Band bottom of a square array of antidots with plane group p4

A particle in the infinite continuum has H = −∇²/(4π²) + V. The cell is spanned by perpendicular vectors of length 1. With centres in fractional coordinates, V = 2 in discs of radius 0.12 centred at (0.1, 3/4), (1/4, 0.1), (3/4, 0.9) and (0.9, 1/4); and V = 0 elsewhere. Bound its least energy E₀.

Bounds are rounded outwards (lower ones down, upper ones up), and each term in a sum's upper bound is rounded up. Percentage widths come from the printed numbers.

The discs fill f = 4×π×0.12² ≈ 0.180956 of the cell. So ⟨V⟩ ≈ 0.3619, its variance is σ² ≈ 0.5928, and 0 ≤ E₀ ≤ 0.362. Wave vectors are listed in the reciprocal basis, so exp(2πi G·r) is periodic for integers G = (h, j), and |G|² = h² + j². The ground state is periodic, and every wave but the constant has kinetic energy t = |G|² ≥ 1. Temple's bound is ⟨V⟩ − σ²/(1 − ⟨V⟩) ≥ −0.568, no better than min V. Capping all those t at 1 lowers H to 1 + V minus the projector on the constant. So E is a lower bound if 1 + V − E is positive, with harmonic mean at least 1. At E = 0.125 that mean is 1/(0.180956/2.875 + 0.819044/0.875) ≈ 1.0010.

The Fourier coefficients are V(G) = V f F S, where F = 2J₁(x)/x at x = 2π|G| × radius, and S is the mean of exp(−2πi G·r) over the centres. Let w sum |V(G)|² over a set of equivalent G, so that by Parseval the w total σ². Among the first shells, it vanishes for (1, 1). Off the constant, H ≥ t, so by the Schur complement any E below 1 with Σ w/(t − E) ≤ ⟨V⟩ − E is a lower bound. Try E = 0.193, with F and w calculated from unrounded values:

G | count | t | x | F | S | w | w/(t − 0.193) ≤
(1, 0) | 4 | 1 | 0.75 | 0.931 | 0.405 | 0.07424 | 0.0920
(2, 0) | 4 | 4 | 1.51 | 0.741 | −0.345 | 0.03438 | 0.0091
(2, 1) | 4 | 5 | 1.69 | 0.684 | 0.071 | 0.00124 | 0.0003
(1, 2) | 4 | 5 | 1.69 | 0.684 | −0.880 | 0.1900 | 0.0396
(2, 2) | 4 | 8 | 2.13 | 0.530 | −0.309 | 0.0140 | 0.0018
(3, 0) | 4 | 9 | 2.26 | 0.483 | −0.155 | 0.00292 | 0.0004
(3, 1) | 4 | 10 | 2.38 | 0.439 | 0.769 | 0.05981 | 0.0061
(1, 3) | 4 | 10 | 2.38 | 0.439 | −0.769 | 0.05981 | 0.0061

The remaining 0.1564, or 26% of σ², has t ≥ 13 and adds at most 0.0123. The total, 0.1677, is under ⟨V⟩ − E ≥ 0.1689, so E₀ ≥ 0.193, which beats 0.125.

Now keep all waves below t = Λ, and write [g] for a function's matrix in them. Schur's bound subtracts ([V²] − [V]²)/(Λ − E) from [V]. Capping the kinetic energy at Λ replaces [V] by [1/(Λ + V − E)]⁻¹ − Λ + E, since a positive g is at least [1/g]⁻¹. Either way, E is a lower bound if t plus that matrix has no eigenvalue below E.

waves | Λ | Ritz (upper) | Schur | capped | width/(⟨V⟩ − E₀) | time
1 | 1 | 0.37 | −0.16 | 0.12 | 224% | 3 ms
9 | 4 | 0.287 | 0.194 | 0.221 | 59% | 3 ms
21 | 8 | 0.259 | 0.239 | 0.241 | 16% | 4 ms
69 | 25 | 0.2510 | 0.2481 | 0.2483 | 2.4% | 10 ms
193 | 64 | 0.25038 | 0.24972 | 0.24973 | 0.58% | 49 ms
593 | 193 | 0.25023 | 0.25009 | 0.25009 | 0.13% | 0.6 s

So 0.25009 ≤ E₀ ≤ 0.25023. From 69 waves on, the width falls about as Λ^−1.4. The Ritz state has kinetic energy 0.085, and 8.2% of its weight in the discs, which fill 18%.

Second-order perturbation theory has Σw/t ≈ 0.0742 + 0.0086 + 0.0002 + 0.0380 + 0.0018 + 0.0003 + 0.0060 + 0.0060, plus at most 0.0121. Its energy, in [0.214, 0.227], is provably too low.

At other strengths:

V scaled by | ⟨V⟩ | capped, one wave | E₀ from 193 waves
−1 | −0.362 | −1.283 | [−0.5224, −0.5205]
0.25 | 0.090 | 0.062 | [0.0821, 0.0823]
1 | 0.362 | 0.125 | [0.24973, 0.25038]
4 | 1.448 | 0.163 | [0.4729, 0.4764]